The third gap of the optical superlattice 6 cos 4x − 12 cos 6x

An atom on the infinite line has H = −d²/dx² + V with V = 6 cos 4x − 12 cos 6x, of period π, in recoil units. Bound the gap between bands 3 and 4.

Bounds are rounded outwards (lower ones down, upper ones up). Percentages, and bounds on the gap for this V, come from the printed numbers.

V is even, so by Floquet theory gap n lies between the levels aₙ and bₙ that grow out of cos nx and sin nx. Here they are a₃ and b₃, of antiperiod π. Subdividing the period proves V ≥ v = −15.5, against −18 from the amplitudes alone.

a₃ is the second level among cos x, cos 3x, cos 5x, …, where
V cos x = 3 cos 3x − 3 cos 5x − 6 cos 7x
V cos 3x = 3 cos x − 6 cos 3x + 3 cos 7x − 6 cos 9x
V cos 5x = −3 cos x + 3 cos 9x − 6 cos 11x
V cos 7x = −6 cos x + 3 cos 3x + 3 cos 11x − 6 cos 13x
Twice the mean of f(H − E)g, for f and g up to cos 7x, is the matrix

  [1 − E, 3, −3, −6]
  [3, 3 − E, 0, 3]
  [−3, 0, 25 − E, 0]
  [−6, 3, 0, 49 − E]

At E = 5.1 its pivots in Gaussian elimination (exact in sign) are −4.10, 0.0951, −28.6 and 59.2. As two are negative, min–max gives a₃ < 5.1. On the omitted waves H − E ≥ q² + v − E, where q ≥ 9 is the wave number. So the Schur complement is at least the matrix minus Σ uuᵀ/(q² + v − E), with u each wave's column of couplings. For the lower bound take E = 4.6:

omitted | u | denominator
cos 9x | (0, −6, 3, 0) | 81 − 15.5 − 4.6 = 60.9
cos 11x | (0, 0, −6, 3) | 121 − 15.5 − 4.6 = 100.9
cos 13x | (0, 0, 0, −6) | 169 − 15.5 − 4.6 = 148.9

The entries that change are
(2, 2): −1.6 − 36/60.9 ≈ −2.1911
(2, 3): 0 + 18/60.9 ≈ 0.2956
(3, 3): 20.4 − 9/60.9 − 36/100.9 ≈ 19.8954
(3, 4): 0 + 18/100.9 ≈ 0.1784
(4, 4): 44.4 − 9/100.9 − 36/148.9 ≈ 44.0690

The pivots become −3.60, 0.309, 6.66 and 28.7. As only one is negative, a₃ ≥ 4.6.

b₃ is the second level among sin x, sin 3x, sin 5x, …, where
V sin x = −3 sin 3x + 9 sin 5x − 6 sin 7x
V sin 3x = −3 sin x + 6 sin 3x + 3 sin 7x − 6 sin 9x
V sin 5x = 9 sin x + 3 sin 9x − 6 sin 11x
V sin 7x = −6 sin x + 3 sin 3x + 3 sin 11x − 6 sin 13x
Up to sin 7x the matrix is

  [1 − E, −3, 9, −6]
  [−3, 15 − E, 0, 3]
  [9, 0, 25 − E, 0]
  [−6, 3, 0, 49 − E]

At E = 15 its pivots are −14.0, 0.643, 10.0 and −0.100. As two are negative, b₃ < 15. For the lower bound take E = 14.3:

omitted | u | denominator
sin 9x | (0, −6, 3, 0) | 81 − 15.5 − 14.3 = 51.2
sin 11x | (0, 0, −6, 3) | 121 − 15.5 − 14.3 = 91.2
sin 13x | (0, 0, 0, −6) | 169 − 15.5 − 14.3 = 139.2

The entries that change are
(2, 2): 0.7 − 36/51.2 ≈ −0.0031
(2, 3): 0 + 18/51.2 ≈ 0.3516
(3, 3): 10.7 − 9/51.2 − 36/91.2 ≈ 10.1295
(3, 4): 0 + 18/91.2 ≈ 0.1974
(4, 4): 34.7 − 9/91.2 − 36/139.2 ≈ 34.3427

The pivots become −13.3, 0.674, 12.0 and 4.86. As only one is negative, b₃ ≥ 14.3.

So 9.2 ≤ b₃ − a₃ ≤ 10.4. With other numbers of waves in each sector:

waves | a₃ | b₃ | uncertainty/gap | time
2 | [4.22, 5.17] | [9.4, 15.7] | 74% | 2 ms
3 | [4.62, 5.02] | [14.0, 15.4] | 18% | 2 ms
4 | [4.63, 5.01] | [14.36, 15.00] | 10% | 2 ms
5 | [4.7049, 4.7072] | [14.505, 14.520] | 0.18% | 2 ms
6 | [4.70519, 4.70585] | [14.5062, 14.5134] | 0.080% | 2 ms
7 | [4.70519, 4.70583] | [14.5068, 14.5082] | 0.021% | 2 ms
8 | [4.7052413, 4.7052435] | [14.506959, 14.506981] | 0.00025% | 3 ms

The gap therefore lies in [9.8017155, 9.8017397].

Perturbatively, a₃ − b₃ is about twice the amplitude for scattering from wave number −3 to 3. Keeping only forward steps:
−3 → 3: −6
Twice that is about −12.0, which is 1.22 times the true value.

Changing one amplitude:

amplitude of cos 6x | a₃ − b₃
12 | [9.80, 9.81]
0 | 0, as the period shortens
−6 | [−4.92, −4.91]
−12 | [−9.81, −9.80]
−24 | [−19.7, −19.6]
−36 | [−29.3, −29.2]